Bose–Hubbard model on the stacked triangular lattice at filling 3/4

Each site of the infinite stacked triangular lattice (triangular layers directly above one another) holds any number of bosons, n = b†b. A site has 6 in-plane bonds and 2 interlayer bonds.
H = −Σ_in-plane K_ij − ¼ Σ_interlayer K_ij + Σ u_i, with K_ij = b_i†b_j + h.c. and u = 6n(n − 1).
Bound e, the lowest energy per site at mean density ⟨n⟩ = 3/4.

Bounds and percentage ranges are rounded outwards (lower ends down, upper ends up). Gaps and other percentages come from the printed numbers.

Anderson's bound writes H as a sum of overlapping cluster Hamiltonians h, each at least its lowest level. A chemical potential handles the density: replacing u by v = u + 1.82n shifts e by 1.365. Each h conserves N = Σ n, so small N can be diagonalized (levels at or near the minimum are rounded down, to certified floors). For the tail of large N, h is bounded by a sum of one-site floors, since ±K_ij ≤ n_i + n_j.
An in-plane bond has h = −K₁₂ + (2/13)(v₁ + v₂). On |1, 1⟩, |2, 0⟩ (symmetrized) it is [0.56, −2; −2, 782/325]. For N = 0…2 the lowest levels are 0, −0.7201, −0.7197. For whole n the floor is (12/13)n² − (534/325)n ≥ n − 1.72 on each end, so h ≥ N − 3.44, which is at least −0.44 from N = 3 on.
An interlayer bond has 1/4 times the h of an in-plane bond.
So e ≥ −1.365 + 3 × (−0.7201) − 0.1801 ≥ −3.706.

For the star of bonds around a site, let h be 0.54u + 0.34n at the centre, plus the mean of 0.43u + 0.6n − 3K over its 6 in-plane neighbours, plus the mean of 0.03u + 0.07n − 0.25K over its 2 interlayer neighbours. For N = 0…10 the lowest levels are 0, −1.024, −1.563, −1.917, −2.143, −2.269, −2.3243, −2.325, −2.272, −2.159, −1.99, and none is below −1.766 from there to N = 18. For whole n the floor is 3.24n² − 6.15n ≥ 0.6n − 3.51 on the centre, 0.43n² − 0.83n ≥ 0.6n − 1.14 on each of 6 tips and 0.09n² − 0.18n ≥ 0.6n − 1.68 on each of 2 tips, so h ≥ 0.6N − 13.71, which is at least −2.31 from N = 19 on. The stars add up to H with u replaced by u + 1.01n, so e ≥ −0.7575 − 2.325 ≥ −3.083.

Trial states bound e from above. The best Gutzwiller product of one-site states that was found has probabilities P(0), P(1), … ≈ 0.351, 0.553, 0.092, 0.004, <0.001, … with |⟨b⟩| = 0.79. From its unrounded amplitudes, on-site energy 1.2584 and hopping −4.1017 give e ≤ −2.843. Products of clusters of 2 sites, holding 1/6 of the in-plane bonds, give −2.852. Those of 3 sites, holding 1/3 of the in-plane bonds, give −2.864. Those of 4 sites, holding 5/12 of the in-plane bonds, give −2.871.

In the table, a cluster's bonds first have equal weights within a class, each with its share of its ends. Then each u, n and bond gets its own weight. The chemical potential is optimized for every entry. Sectors up to the listed N (lower for a row's smaller clusters) are certified one by one, on symmetric states, which hold the lowest level by Perron–Frobenius. A star's rim is the bonds among its tips. An asterisk means that the tail's floor is reached, so a higher N could do better. Gaps from the reweighted bounds to −2.871 are relative to T = 4.10, the size of the hopping energy in the cluster product.
clusters | sites | N ≤ | states in the largest sector | e ≥ (equal) | e ≥ (reweighted) | gap | seconds
bonds | 2, 2 | 24 | 13 | −3.705 | −3.705 | 20% | 0.2
triangles + interlayer bonds | 3, 2 | 6 | 7 | −3.517 | −3.492 | 15% | 0.07
two triangles on one bond + interlayer bonds | 4, 2 | 7 | 40 | −3.418 | −3.409 | 13% | 0.1
stars | 9 | 21 | 22129 | −3.087 | −3.083 | 5.2% | 24
stars with their rims | 9 | 17 | 59171 | −3.110 | −3.082* | 5.1% | 66

For the stars with their rims, leaving the weights of n, of u or of the bonds unoptimized gives −3.083, −3.107 or −3.107. With all weights free, also making equivalent sites agree on every P(n) up to n = 4 adds nothing visible. Thus −3.082 ≤ e ≤ −2.871, and the Gutzwiller bound is too high by 0.68% to 5.9% of T.

With the hopping scaled by s, using reweighted two triangles on one bond + interlayer bonds:
s | e ≥ | Gutzwiller e ≤ | its largest |⟨b⟩|
1/4 | −0.560 | −0.384 | 0.55
1/2 | −1.375 | −1.005 | 0.68
3/4 | −2.349 | −1.859 | 0.76
5/4 | −4.517 | −3.896 | 0.81
3/2 | −5.655 | −4.991 | 0.83
2 | −7.979 | −7.251 | 0.84
As e is concave in s, the true hopping energy at s = 1 is at least (−7.979 + 2.871)/1 = −5.108 and at most (−2.871 + 0.56)/0.75 < −3.081.